Bounds on the spin states of ions of spin 1/2 and 1 joined by a ligand at 120°

The cluster has five orbitals and seven electrons, with model parameters in eV:
- ion A: orbital d₁ at ε = −1; U = 4
- ligand L: orbitals x and y at ε = −6; U = 4, J = 1.2
- ion B: orbitals d₁ and d₂ at ε = −3.8; U = 4, J = 0.6
Each atom has Σ εᵢnᵢ + U Σ nᵢ↑nᵢ↓, plus Kanamori's (U − 5J/2)nᵢnⱼ − 2J Sᵢ·Sⱼ + J(c†ᵢ↑c†ᵢ↓cⱼ↓cⱼ↑ + h.c.) for each pair of its orbitals. The hopping −t Σσ (c†ᵢσ cⱼσ + h.c.) has t = 0.87 for A(d₁)–L(x); t = −0.87 for B(d₁)–L(x); t = 0.5 for A(d₁)–L(y) and B(d₁)–L(y).

E(S) is this finite model's lowest energy with total spin S, measured from −18.4 eV, the rounded minimum without hopping. Which spin is lowest, and how much of the Hilbert space does a proof need?

Bounds are rounded outwards (lower ones down, upper ones up, after a tiny safety margin that can shift even round values). Unless stated otherwise, differences and percentages come from the printed numbers.

Write n(s) for an atom with n electrons and spin s. The atomic multiplets used below are
- A: 0(0) at 0; 1(1/2) at −1; 2(0) at 2
- L: 2(1) at −11.6; 2(0) at −9.2 and −6.8; 3(1/2) at −12; 4(0) at −12
- B: 1(1/2) at −3.8; 2(1) at −5.4; 2(0) at −4.2; 3(1/2) at −2.4

Sort the states of spin S into classes by the multiplet on each atom. If a state's parts have lengths xₖ, then ⟨H⟩ ≥ Σ fₖxₖ² − 2Σ τₖₗxₖxₗ, where fₖ is class k's atomic energy and τₖₗ, for l < k, is the norm of the hopping between two classes. So this comparison matrix's lowest eigenvalue bounds E(S) from below. H also conserves the parity of the electron count in each of {A(d₁), L(x), L(y), B(d₁)} and B(d₂), so each parity sector can have its own matrix, and E(S) is at least the least of their bounds. Numerically a lowest state lies in (even, odd) for S = 1/2 and 3/2. There the matrix has 10 classes for S = 1/2 and four classes for S = 3/2.

class | A L B | f | τ to earlier rows, S = 1/2 | τ to earlier rows, S = 3/2 | x² at the bound, S = 1/2 | true weight
1 | 1(1/2) 4(0) 2(1) | 0 | – | – | 0.686 | 0.834
2 | 1(1/2) 4(0) 2(0) | 1.2 | – | no such state | 0.053 | 0.00006
3 | 1(1/2) 3(1/2) 3(1/2) | 3 | 1.00 to 1, 1.00 to 2 | 1.00 to 1 | 0.141 | 0.079
4 | 2(0) 3(1/2) 2(1) | 3 | 1.00 to 1 | 1.00 to 1 | 0.080 | 0.078
5 | 0(0) 4(0) 3(1/2) | 4 | 1.42 to 3 | no such state | 0.012 | 0.002
6 | 2(0) 3(1/2) 2(0) | 4.2 | 1.00 to 2 | no such state | 0.007 | 0.0001
7 | 2(0) 4(0) 1(1/2) | 4.6 | 1.23 to 4, 0.710 to 6 | no such state | 0.006 | 0.002
8 | 2(0) 2(1) 3(1/2) | 6.4 | 1.00 to 3, 0.502 to 4, 0.869 to 6 | 1.00 to 3, 1.00 to 4 | 0.007 | 0.001
9 | 2(0) 2(0) 3(1/2) | 8.8 | 1.00 to 3, 0.869 to 4, 0.502 to 6 | no such state | 0.005 | 0.003
10 | 2(0) 2(0) 3(1/2) | 11.2 | 1.00 to 3, 0.869 to 4, 0.502 to 6 | no such state | 0.003 | 0.0006

With their entries unrounded, the matrices' lowest eigenvalues are at least −0.799 and −0.607. Next, keep all states below a cut in f. Alone they give an upper bound. Keeping their coupling to the rest, whose own block is replaced by floors from its comparison matrix, gives a lower bound. For S = 1/2 the cuts keep 1, 4, 24, 33 and 38 of 40 states. The last row is a verified diagonalization, and the others took 0.1 s in all.

method | E(1/2) | E(3/2)
classes by charge alone | ≥ −1.028 | ≥ −0.616
classes by multiplet | ≥ −0.922 | ≥ −0.616
classes by multiplet and parity | ≥ −0.799 | ≥ −0.607
cut at 1 eV | [−0.799, 0.001] | [−0.607, 0.001]
cut at 3 eV | [−0.799, 0.001] | [−0.607, 0.001]
cut at 6 eV | [−0.616, −0.577] | [−0.597, −0.564]
cut at 10 eV | [−0.616, −0.608] | [−0.597, −0.596]
cut at 16 eV | [−0.616, −0.615] | [−0.597, −0.596]
all states | [−0.6152, −0.6151] | [−0.5964, −0.5963]

For S = 1/2 the multiplet bound in the sector shown misses the last row's upper end by 0.1839 eV, or 30% of |E(1/2)|, which measures the gain from hopping. Making the true state's couplings between classes all negative accounts for <0.1% of the unrounded slack; that part is interference around loops of classes. The ground state is a doublet, and the quartet is 18.7 to 18.9 meV higher. Given its upper bound, the rows down to classes by multiplet and parity already exclude the other spin shown.

With every hopping scaled, the bound by multiplet and parity and a numerical eigenvector give these brackets.

factor | E(1/2) | E(3/2) | width/|E(1/2)|
0.25 | [−0.04257, −0.04168] | [−0.04165, −0.04158] | 2.1%
0.5 | [−0.178, −0.163] | [−0.16312, −0.16216] | 9.2%
1.5 | [−1.876, −1.280] | [−1.242, −1.208] | 47%
2 | [−3.208, −2.097] | [−1.996, −1.931] | 53%